Temple's bound for Li₂H₄⁹⁺ as a piece of the diamond lattice

Nuclei 1–6, of charges 1, 3, 1, 1, 3, 1, are fixed at (0,1,2), (1,2,1), (2,1,0), (3,0,1), (4,1,2) and (5,2,1), in units of 1.2/√3. An electron in ℝ³, at distances r₁, …, r₆ from them, has H = −½Δ − 1/r₁ − 3/r₂ − 1/r₃ − 1/r₄ − 3/r₅ − 1/r₆ in atomic units. We enclose its ground energy E from a trial function's mean ⟨H⟩ and variance σ².

Bounds are rounded outwards (lower ones down, upper ones up), and gaps come from the printed numbers. Each basis's ⟨H⟩ and Eckart's numerator are rounded up, and ρ and Eckart's denominator down.

The point group C₂ makes the sites within {1,6}, {2,5} and {3,4} equivalent. The distances, which the sums use unrounded, are
site | to 1 | to 2 | to 3 | to 4 | to 5 | to 6 | others' charge/distance, summed | ⟨H⟩ in its 1s orbital
1 | 0 | 1.2 | 1.96 | 2.30 | 2.77 | 3.6 | 4.81 | −4.75
2 | 1.2 | 0 | 1.2 | 1.96 | 2.30 | 2.77 | 3.84 | −8.34
3 | 1.96 | 1.2 | 0 | 1.2 | 1.96 | 2.30 | 5.81 | −5.51

The ground state has no node, so the group leaves it unchanged, and all trial functions below are invariant too. If ρ is at most the next level of that symmetry, then ⟨(H−E)(H−ρ)⟩ ≥ 0, so E ≥ ⟨H⟩ − σ²/(ρ − ⟨H⟩) once ⟨H⟩ < ρ. Birman–Schwinger with N Sturmian shells on each of the 6 sites and a bounded tail certifies these floors under the first three such levels:
N | lowest | second | third | time
2 | −14.3 | −8.44 | −8.22 | 20 ms
4 | −10.1 | −6.37 | −5.38 | 30 ms
6 | −8.98 | −6.07 | −4.99 | 90 ms
8 | −8.69 | −5.97 | −4.93 | 0.6 s
10 | −8.583 | −5.927 | −4.913 | 3.5 s
So take ρ = −5.93.

As a first trial function u, add up
2e^(−0.8rᵢ²) + 10e^(−4rᵢ²) + 8e^(−25rᵢ²) for i = 2,5;
e^(−4rᵢ²) for i = 3,4.
With T = −½Δ and V = T − H, normalized u has ⟨T⟩ = 4.40, ⟨V⟩ = 12.74, ‖Tu‖² = 73.7, 2⟨Tu,Vu⟩ = 218.7 and ⟨V²⟩ = 234.4. So ⟨H⟩ is in [−8.34, −8.33] and σ² = ‖Hu‖² − ⟨H⟩² ≈ 73.7 − 218.7 + 234.4 − 69.5, from unrounded integrals, is at most 20.0, which gives E ≥ −8.34 − 20.0/2.4 ≥ −16.7.

Now give each site Gaussians with exponents 0.2×2.5ʲ, j = 0–31 for s, 1–10 for p, 1–6 for d and 2–4 for f, and keep their combinations of that symmetry; the interval integrals take 13 s. Temple uses the Ritz vector, and Lehmann's bound is Temple's maximized over the basis, which grows in j or in angular momentum, whichever gives the smaller σ². The split is the percentage of σ² within 0.04 of a site, from 0.04 to 0.4, and beyond 0.4 (uncertified).
basis | size | ⟨H⟩ | σ² ≤ | split | Temple | Lehmann | its gap/(−E)
s, j≤3 | 12 | −8.004 | 18.9 | 38/53/9 | −17.12 | −12.07 | 48%
s, j≤6 | 21 | −8.398 | 14.7 | 85/13/2 | −14.36 | −10.98 | 31%
s, j≤10 | 33 | −8.410 | 3.15 | 91/2/7 | −9.69 | −9.42 | 12%
s, j≤15 | 48 | −8.410 | 0.557 | 54/7/39 | −8.64 | −8.63 | 2.6%
s, j≤20 | 63 | −8.4108 | 0.285 | 11/13/76 | −8.526 | −8.504 | 1.1%
sp, j≤20 | 153 | −8.4606 | 0.0492 | 61/3/36 | −8.481 | −8.479 | 0.22%
sp, j≤25 | 168 | −8.46068 | 0.0223 | 14/7/79 | −8.4695 | −8.4677 | 0.083%
spd, j≤25 | 258 | −8.46251 | 0.00457 | 67/4/29 | −8.4644 | −8.4642 | 0.020%
spd, j≤31 | 276 | −8.462516 | 0.00177 | 15/11/74 | −8.46322 | −8.46311 | 0.0070%
spdf, j≤31 | 339 | −8.462581 | 0.000500 | 42/12/46 | −8.46278 | −8.46276 | 0.0021%
In the last row Temple's bound is 0.000500/2.53 ≈ 0.00020 under ⟨H⟩, and beats the Sturmian floor −8.583.

Raising the top exponent from 1907 to 186265 divides σ² by 5.7 and lifts Temple's bound by 1.1, while the unrounded ⟨H⟩ moves by 6×10⁻⁵. A missing cusp costs variance in proportion to (charge × ψ)² at the site. The best ψ has |ψ| = 0.091 at {1,6}, |ψ| = 2.0 at {2,5} and |ψ| = 0.16 at {3,4}, which, counting every site, predicts shares of <1%, 100% and <1%; within 0.04 of the sites, the row s, j≤10 has <1%, 100% and <1%. In the row s, j≤3, Lehmann's vector cuts Temple's error, measured from −8.462581, 2.4-fold although only 51% of it is the wanted state; 35% is the last row's second Ritz state, at −5.88.

Leaving out some of the 339 functions moves the two unrounded bounds as follows:
left out | ⟨H⟩ rises by | Lehmann falls by
j>10 | 5.5×10⁻⁵ | 0.25
exponents up to 0.5 | 0.00032 | 0.00080
p | 0.0057 | 0.011
d | 0.0011 | 0.0027
f | 6.5×10⁻⁵ | 0.00035
those on {1,6} | 0.00066 | 0.0054
those on {2,5} | 0.78 | 0.64
those on {3,4} | 0.0021 | 0.0041

With ρ = −8.44 from N = 2, Temple's last gap would be 0.022 in place of 0.00020. Ignoring symmetry, ρ couldn't exceed the first excited level, about −8.336 (uncertified), which would widen the gap at least 20-fold. Lehmann's method with two levels under ρ = −4.92 gives E ≥ −8.46271. Its floor for the second level of this symmetry, with the second Ritz value, puts that level in [−5.88327, −5.88277], which is [2.57931, 2.57994] above E. By Eckart's inequality, at most (⟨H⟩ − E)/(ρ − E) ≤ 0.00013/2.53 ≤ 5.2×10⁻⁵ of the last Ritz vector's squared norm lies outside the true state. Altogether −8.46271 ≤ E ≤ −8.462581.